Is there a gap in a qubit chain with the move 0011 ↔ 1100?

Each site of an infinite chain has the states |0⟩, |1⟩, and H = Σhᵢ, where hᵢ acts on 4 consecutive sites as P₁ + P₂, with orthogonal projectors on
P₁: 3|0011⟩ − 2|1100⟩
P₂: the span of |0100⟩, |1010⟩
Bound Δ, the infimum of the positive spectrum over all finite defects and domain walls between zero-energy states.

All bounds are rounded outwards (lower ones down, upper ones up).

The moves conserve the count N(1). Up to period 3, the repeating patterns on which no term acts are 0, 1 and 011.

Upper bounds. H maps a finite defect in such patterns only to other shapes and positions of it, and any positive level among these is at least Δ (z is the Bloch phase per step, tried at ±1). A search of hundreds of defects for low levels gave these examples:
- …000 10001101 000… and …000 10110001 000… form a closed class, which stays in place. On it 13H = [[48,−6], [−6,17]]. Here the lowest level is (65 − √1105)/26 ≤ 1.222.
- …000 1 000… cannot move. On it H = 1.
- …000 11 000… only hops, in steps of 2. On it 13H = 13 − 6z − 6z⁻¹. At z = 1 this is 1/13.
- …000 10111111 000… reaches more than 1000 shapes. Keeping 3, 10, 40, 200, 1000 of them, always adding the narrowest neighbour (widths up to 10, 12, 18, 26, 42), and minimizing ⟨H²⟩/⟨H⟩, which ignores zero modes, gives Δ ≤ 0.433, 0.222, 0.0404, 0.0263, 0.0261.

On 5 sites, h₁+h₂ splits the strings on which it acts into connected classes:
00011 01100 (and 3 more with this spectrum): [[9,−6], [−6,4]]/13, eigenvalues 0, 1
00100 (and 5 more with this spectrum): 1
10100: 2

On 7 sites, h₁+h₂+h₃+h₄ has these classes:
0000011 0001100 0110000 (and 8 more with this spectrum): [[9,−6,0], [−6,13,−6], [0,−6,4]]/13, eigenvalues 0, 7/13, 19/13
0000100 (and 24 more with this spectrum): 1
0001101 0110001 (and 6 more with this spectrum): [[9,−6], [−6,4]]/13, eigenvalues 0, 1
0010011 0011100 1100100: [[22,−6,0], [−6,13,−6], [0,−6,17]]/13, eigenvalues 7/13, 19/13, 2
0010100 (and 13 more with this spectrum): 2
0011010 1100010 (and 3 more with this spectrum): [[22,−6], [−6,4]]/13, characteristic polynomial 13x² − 26x + 4, eigenvalues (13 − 3√13)/13, (13 + 3√13)/13
1010011 1011100: [[35,−6], [−6,4]]/13, characteristic polynomial 13x² − 39x + 8, eigenvalues (39 − √1105)/26, (39 + √1105)/26
1010100: 3

Lower bounds. Let εₘ be the least nonzero level of m consecutive terms with open ends. Terms more than 3 apart commute, so their products are ≥ 0, and ‖h‖ ≤ 1. Squaring the block and adding its translates, as Knabe did, then gives Δ ≥ (mεₘ − 3²)/(m − 3), which no length below makes positive. A semidefinite program also looks for a γ for which H² − γH splits into positive m-term pieces and positive distant products, so Δ ≥ γ.
m | largest matrix | εₘ ≥ | in the class of | unknowns in the program | γ | seconds
4 | 3 | 0.1679 | 0011010 | 34 | fails (≈ −0.34) | 0.07
5 | 6 | 0.0485 | 01001111 | 95 | fails (≈ −0.24) | 0.1
6 | 6 | 0.0485 | 000011010 | 248 | fails (≈ −0.22) | 0.3
7 | 10 | 0.0173 | 0100111111 | 620 | fails (≈ −0.058) | 0.8
8 | 10 | 0.0173 | 00000011010 | 1512 | fails (≈ −0.047) | 3
9 | 20 | 0.00686 | 010011111111 | 3630 | fails (≈ −0.030) | 19

So Δ ≤ 0.0261, and none of these lower bounds is positive.